Rydberg blockade on a triangulated polyhedron with 18 vertices, at detuning Δ = 1

Among 18 atoms, the blockaded pairs are the path 1–2–…–18, 1–4, 1–5, 1–6, 2–4, 2–6, 3–6, 3–7, 4–7, 4–10, 5–8, 5–10, 5–11, 6–8, 7–9, 7–10, 8–11, 8–12, 9–12, 9–14, 9–15, 10–15, 11–15, 11–17, 12–14, 12–17, 13–17, 13–18, 14–16, 14–18, 15–17, 16–18. No such pair may be doubly excited. In units of half the Rabi frequency, H = −Σ σˣᵢ − Δk on the allowed configurations, where k counts excited atoms and Δ = 1. Bound the lowest energy E₀.

Bounds, including those on Hψ/ψ, ⟨k⟩ and the cliques' levels, are rounded outwards (lower ones down, upper ones up). Widths come from the printed bounds.

Keeping the blockade only inside the cliques {1,5,6}, {2,3,4}, {7,9,10}, {8,11,12}, {13,14,18}, {15,16,17} enlarges the space, which can only lower the energy. Each clique is then a superatom whose drive grows as √size, with lowest level −(1 + √(1 + 4×3))/2 > −2.303, so E₀ ≥ −6×2.303 = −13.818.

Off-diagonal elements are ≤ 0, so E₀ ≥ min Hψ/ψ for any ψ > 0 (Barta). The N(k) configurations with k excitations leave at most F(k) atoms free to be excited. Take ψ = 0.77ᵏ. Then Hψ/ψ (last column) is lowest for an excited set that leaves the most free:
k | N | such a set | its free atoms | F | −k/0.77 − k − 0.77F ≥
0 | 1 | {} | {1…18} | 18 | −13.86
1 | 18 | {1} | {3,7…18} | 13 | −12.31
2 | 105 | {1,3} | {8…18} | 11 | −13.07
3 | 232 | {1,3,8} | {10,13…18} | 7 | −12.29
4 | 187 | {1,3,8,10} | {13,14,16,17,18} | 5 | −13.05
5 | 52 | {1,3,8,10,13} | {16} | 1 | −12.27
6 | 5 | {1,3,8,10,13,16} | {} | 0 | −13.8
So this ψ gives E₀ ≥ −13.86. From above, ψ = 0.75ᵏ weights the rows by N×0.5625ᵏ ≈ 1, 10.1, 33.2, 41.3, 18.7, 2.93, 0.158. The unrounded weights give ⟨k⟩ ≥ 2.707, so E₀ ≤ −(1 + 2/0.75)⟨k⟩ ≤ −9.92.

Now let ψ be any function of k. Barta gives E₀ ≥ −12.68 if every ratio r(k) = ψ(k+1)/ψ(k) has F(k)r(k) ≤ 12.68 − k − k/r(k−1). Rounding each down:
  r(0) = 12.68/18 → 0.704
  r(1) = (12.68 − 1 − 1/0.704)/13 → 0.789
  r(2) = (12.68 − 2 − 2/0.789)/11 → 0.74
  r(3) = (12.68 − 3 − 3/0.74)/7 → 0.803
  r(4) = (12.68 − 4 − 4/0.803)/5 → 0.739
  r(5) = (12.68 − 5 − 5/0.739)/1 → 0.914
and finally 12.68 − 6 − 6/0.914 ≈ 0.12 ≥ 0. This is a tridiagonal eigenproblem with squared off-diagonals (k+1)F(k) = 18, 26, 33, 28, 25, 6. Rayleigh's upper bound replaces F(k) by its mean (k+1)N(k+1)/N(k), giving 18, 2²×105/18 ≈ 23.3, 3²×232/105 ≈ 19.9, 4²×187/232 ≈ 12.9, 5²×52/187 ≈ 6.95, 6²×5/52 ≈ 3.46.

Barta's and Rayleigh's bounds, each optimized separately, with parameters counted after symmetry and widths relative to the 4.4795 that driving provably gains below −6:
  ψ(k), from the two tridiagonal eigenvalues (6 parameters): [−12.6737, −10.0494], 59%
  a factor per excited atom (5 parameters): [−13.8167, −10.2982], 79%
  × a function of k (10 parameters): [−12.4505, −10.3419], 47%
  × a factor per free atom (15 parameters): [−10.9441, −10.4457], 11%
  × second-neighbour pair factors (27 parameters, 0.1 s): [−10.6776, −10.4721], 4.6%
  eigenvector (all 600 configurations): [−10.4796, −10.4795]

Eigenvectors also give E₀ ≥ −9.6836 at Δ = 0.75 and −11.3939 at 1.25. By concavity in Δ, the ground state's ⟨k⟩ lies between 4(10.4795 − 9.6836) = 3.1836 and 4(11.3939 − 10.4795) = 3.6576.